Closed-form bounds for a C₁₅H₁₃ radical with two hexagons in the Hubbard model

The molecule is C₁₅H₁₃, with the SMILES [CH2]C(=Cc1ccccc1)c1ccccc1. Its 15 carbons, numbered in that order, have one π orbital each, and the 16 bonds are 1–2–…–9, 10–11–12–13–14–15, 2–10, 4–9 and 10–15. The Hamiltonian is H = −t Σ hᵢⱼ + U Σ nᵢ↑nᵢ↓, where hᵢⱼ = Σσ (c†ᵢσ cⱼσ + h.c.) hops along a bond. Here t = 1 and U = 12, so energies are in units of t.

We bracket E₀, the lowest energy of this finite lattice model with 15 π electrons, from the bond graph and its spectrum. Working figures are rounded, while bounds come from interval arithmetic.

Bounds are rounded outwards (lower ones down, upper ones up), and working figures to the nearest. Gaps and percentages come from the printed bounds, and a percentage after “at least” is rounded down.

The graph is bipartite, with the eight atoms 1, 3, 5, 7, 9, 10, 12 and 14 on one sublattice and seven on the other, so by Lieb's theorem the ground state has spin 1/2. Its adjacency matrix A has one zero eigenvalue, and the others are ±x, where y = x² solves y⁷ − 16y⁶ + 100y⁵ − 314y⁴ + 535y³ − 498y² + 236y − 44 = 0. So x = 2.2686, 2.0696, 1.6222, 1.1810, 1 (twice) and 0.7374. Dropping the repulsion gives E₀ ≥ −2Σx ≥ −19.758.

At half filling the repulsion equals 6Σ(nᵢ − 1)². Give each atom all of its repulsion and half of each hop. Its d neighbours act as one orbital with hopping √d/2, so that star's lowest energy is 3 − √(9 + d). With one of degree 1, 11 of degree 2 and three of degree 3, E₀ ≥ −0.1623 − 11×0.3167 − 3×0.4642 = −5.0386.

Langer and Mattis's bound splits H − 45 by spin, into two copies of Tσ + 3Σsᵢ(nᵢσ − ½), where Tσ is one spin's hopping and sᵢ = 2nᵢ,−σ − 1 = ±1 is conserved. With s the diagonal matrix of those signs, each is at least −½tr√(A² + 9 − 3(As + sA)). Changing sign on one sublattice reverses only the last term, so by concavity it can be dropped:
E₀ ≥ 45 − tr√(A² + 9) ≈ 45 − 2(3.7612 + 3.6446 + 3.4105 + 3.2241 + 2×3.1623 + 3.0893) − 3 = −4.9086, and the certified bound is E₀ ≥ −4.909.

Counting closed walks avoids the eigenvalues. From tr A² = 32, Jensen's inequality gives E₀ ≥ 45 − 15√(32/15 + 9) ≥ −5.050. The graph has 16 bonds, 20 two-bond paths, 24 three-bond paths, three three-armed stars and two 6-cycles, so tr A⁴ = 2×16 + 4×20 = 112 and tr A⁶ = 2×16 + 12×20 + 6×24 + 12×3 + 12×2 = 476. The Gauss rule with these moments of y = x² has nodes at the roots of 164y² − 889y + 672, 0.908 and 4.513, with weights 9.901 and 5.099. It can only overestimate √(y + 9), whose fourth derivative is negative, so E₀ ≥ −4.910, which recovers 99% of the 0.141 that Jensen lost.

For upper bounds, let the two spins fill the negative levels of −A with opposite staggered potentials ±Δ. At Δ = 5.8, with ω = √(x² + Δ²), each eigenvalue ±x contributes −x²/ω to the hopping energy and Δ/ω to the total staggered moment.

x | eigenvalues | ω | x²/ω | Δ/ω
2.2686 | 2 | 6.2279 | 0.8264 | 0.9313
2.0696 | 2 | 6.1582 | 0.6955 | 0.9418
1.6222 | 2 | 6.0226 | 0.4369 | 0.9630
1.1810 | 2 | 5.9190 | 0.2356 | 0.9799
1.0000 | 4 | 5.8856 | 0.1699 | 0.9855
0.7374 | 2 | 5.8467 | 0.0930 | 0.9920
0.0000 | 1 | 5.8000 | 0.0000 | 1.0000

The hopping energy is −5.2544, and the moment per atom is m = 0.97053. Each atom's double occupancy is (1 − mᵢ²)/4, and uneven moments only lower the total, so this spin-density wave's repulsion is at most 45(1 − m²) ≈ 2.6132, and E₀ ≤ −2.641.

A product of singlets puts the six-electron ground state on the hexagons {4, 5, 6, 7, 8, 9} and {10, 11, 12, 13, 14, 15} (at most −1.3998 each) and the two-electron one on 2–3 (6 − √40 = −0.3246), and leaves one electron on atom 1. The other three bonds average to zero, so E₀ ≤ −3.124.

With the product of singlets, −4.909 ≤ E₀ ≤ −3.124, a gap of 57% of that state's binding energy from separate atoms. A matrix-product state of bond dimension 200 reaches −3.538, so at least 23% of that gap is on the upper side. Redoing the closed-form constructions at other U gives:

U | E₀ ≥ | ≤ spin-density wave | ≤ product of singlets | gap to the best of these
0.5 | −18.098 | −17.891 | −16.315 | 1.2%
1 | −16.612 | −16.034 | −14.763 | 3.6%
2 | −14.119 | −12.390 | −12.054 | 14%
4 | −10.604 | −7.405 | −8.165 | 30%
8 | −6.809 | −3.917 | −4.568 | 49%
16 | −3.806 | −1.989 | −2.366 | 61%